The order of the levels of a sum of two powers

In the continuum in three dimensions, H = −∇² + V(r) (ħ = 1, mass ½), with V(r) = √r − 1/√r. A level's label starts with its number of radial nodes plus one. In what order do the lowest levels come, and how short a proof does each step have?

Bounds are rounded outwards (lower ones down, upper ones up), and each staircase's heights away from the curve that it bounds, sometimes with an extra margin. Gaps between levels come from the printed numbers.

At a fixed energy ε, w = √r times the radial function obeys w″ = Qw in the variable ln r, with Q = (ℓ + ½)² + r²(V − ε). By Sturm's theorem its zeros count the sector's levels below ε, and raising Q can only remove zeros. So a staircase above Q can prove that one level is below ε, and a staircase below Q that the next is above. The table lists consecutive levels from a validated integration, with the running number of states, not counting spin. It then gives the uncertified kinetic energy, the gap to the next level, between the middles of their intervals and relative to the lower one's kinetic energy, a separating ε, and the fewest steps found for the two staircases, with at most 60 each and round radii.

level | E between | states | ⟨T⟩ | gap | ε | steps
1s | 1.0651 and 1.0652 | 1 | 0.535 | 122% | 1.5 | 5 + 3
1p | 1.7189 and 1.7190 | 4 | 0.583 | 46% | 1.8 | 15 + 10
2s | 1.9890 and 1.9891 | 5 | 0.628 | 28% | 2.11 | 18 + 11
1d | 2.1640 and 2.1641 | 10 | 0.635 | 33% | 2.23 | 14 + 9
2p | 2.3725 and 2.3726 | 13 | 0.671 | 21% | 2.47 | 18 + 11
1f | 2.5151 and 2.5152 | 20 | 0.682 | 9.3% | – | none found
3s | 2.5785 and 2.5786 | 21 | 0.708 | 16% | 2.66 | 34 + 45
2d | 2.6890 and 2.6891 | 26 | 0.713 | 17% | 2.77 | 18 + 10
1g | 2.8110 and 2.8111 | 35 | 0.725 | – | – | –

Two of these pairs of staircases are written out below. On a step of height ±k², let a be k times its length in ln r. Then y = w′/w becomes k(y + k tanh a)/(k + y tanh a) for +k², and k(y − k tan a)/(k + y tan a) for −k². A finite first step starts w at y = k, and the last step adds a zero if it's entered with y < −k. A wall is an infinitely high step, which starts w at zero or ends the count. Each row gives the radius where a step ends, its height (proved in interval arithmetic), a, the new y and the zeros so far. The proof itself uses unrounded a and y.

For 1p < 1.8, Q = 2.25 − r^(3/2) − 1.8r² + r^(5/2), and a staircase above Q must give at least one zero:
r | height | a | y | zeros
0.74 | 2.26 | – | 1.503 | 0
1.05 | 1.1 | 0.3670 | 1.245 | 0
1.35 | 0.32 | 0.1422 | 1.011 | 0
1.6 | −0.48 | 0.1177 | 0.7921 | 0
1.85 | −1.14 | 0.1550 | 0.5603 | 0
2.1 | −1.77 | 0.1686 | 0.3115 | 0
2.4 | −2.34 | 0.2043 | −0.005193 | 0
2.7 | −2.91 | 0.2009 | −0.3528 | 0
3.6 | −3.31 | 0.5234 | −1.580 | 0
4.1 | −2.27 | 0.1959 | −2.372 | 0
4.6 | −0.32 | 0.06509 | −3.315 | 0
5.2 | 3.39 | 0.2257 | −4.842 | 0
6.1 | 12.11 | 0.5555 | −10.36 | 0
8.4 | 55.4 | 2.381 | 8.262 | 1
∞ | wall | – | – | 1

For 2s > 1.8, Q = 0.25 − r^(3/2) − 1.8r² + r^(5/2), and a staircase below Q must give at most one zero:
r | height | a | y | zeros
0.205 | 0.1 | – | 0.3162 | 0
0.4 | −0.19 | 0.2914 | 0.1524 | 0
0.61 | −0.61 | 0.3296 | −0.1076 | 0
0.83 | −1.12 | 0.3259 | −0.4819 | 0
1.1 | −1.82 | 0.3800 | −1.190 | 0
1.5 | −2.89 | 0.5273 | −3.681 | 0
4.6 | −5.6 | 2.652 | −1.323 | 1
5.7 | −2.33 | 0.3273 | −2.608 | 1
7.5 | 5.72 | 0.6564 | −3.309 | 1
∞ | 32.5 | – | k ≈ 5.701 | 1

For 1d < 2.23, Q = 6.25 − r^(3/2) − 2.23r² + r^(5/2), and a staircase above Q must give at least one zero:
r | height | a | y | zeros
1.35 | 6.26 | – | 2.502 | 0
1.85 | 2.74 | 0.5216 | 1.911 | 0
2.25 | 0.76 | 0.1706 | 1.502 | 0
2.6 | −0.82 | 0.1309 | 1.135 | 0
2.95 | −2.11 | 0.1835 | 0.7558 | 0
3.3 | −3.27 | 0.2027 | 0.3537 | 0
3.7 | −4.24 | 0.2356 | −0.1350 | 0
4.9 | −4.99 | 0.6275 | −1.836 | 0
5.5 | −3.16 | 0.2053 | −2.810 | 0
6.1 | 0.11 | 0.03434 | −3.947 | 0
6.8 | 5.99 | 0.2659 | −5.698 | 0
7.8 | 18.71 | 0.5935 | −11.37 | 0
10.5 | 83.62 | 2.718 | 9.910 | 1
∞ | wall | – | – | 1

For 2p > 2.23, Q = 2.25 − r^(3/2) − 2.23r² + r^(5/2), and a staircase below Q must give at most one zero:
r | height | a | y | zeros
0.77 | 0.77 | – | 0.8775 | 0
1.15 | −0.52 | 0.2893 | 0.4867 | 0
1.5 | −1.85 | 0.3614 | −0.02420 | 0
1.9 | −3.45 | 0.4391 | −0.9021 | 0
2.45 | −5.58 | 0.6006 | −3.413 | 0
5.8 | −9.56 | 2.665 | −1.155 | 1
6.7 | −5.72 | 0.3450 | −2.438 | 1
7.9 | 0.99 | 0.1639 | −3.782 | 1
∞ | 16.28 | – | k ≈ 4.035 | 1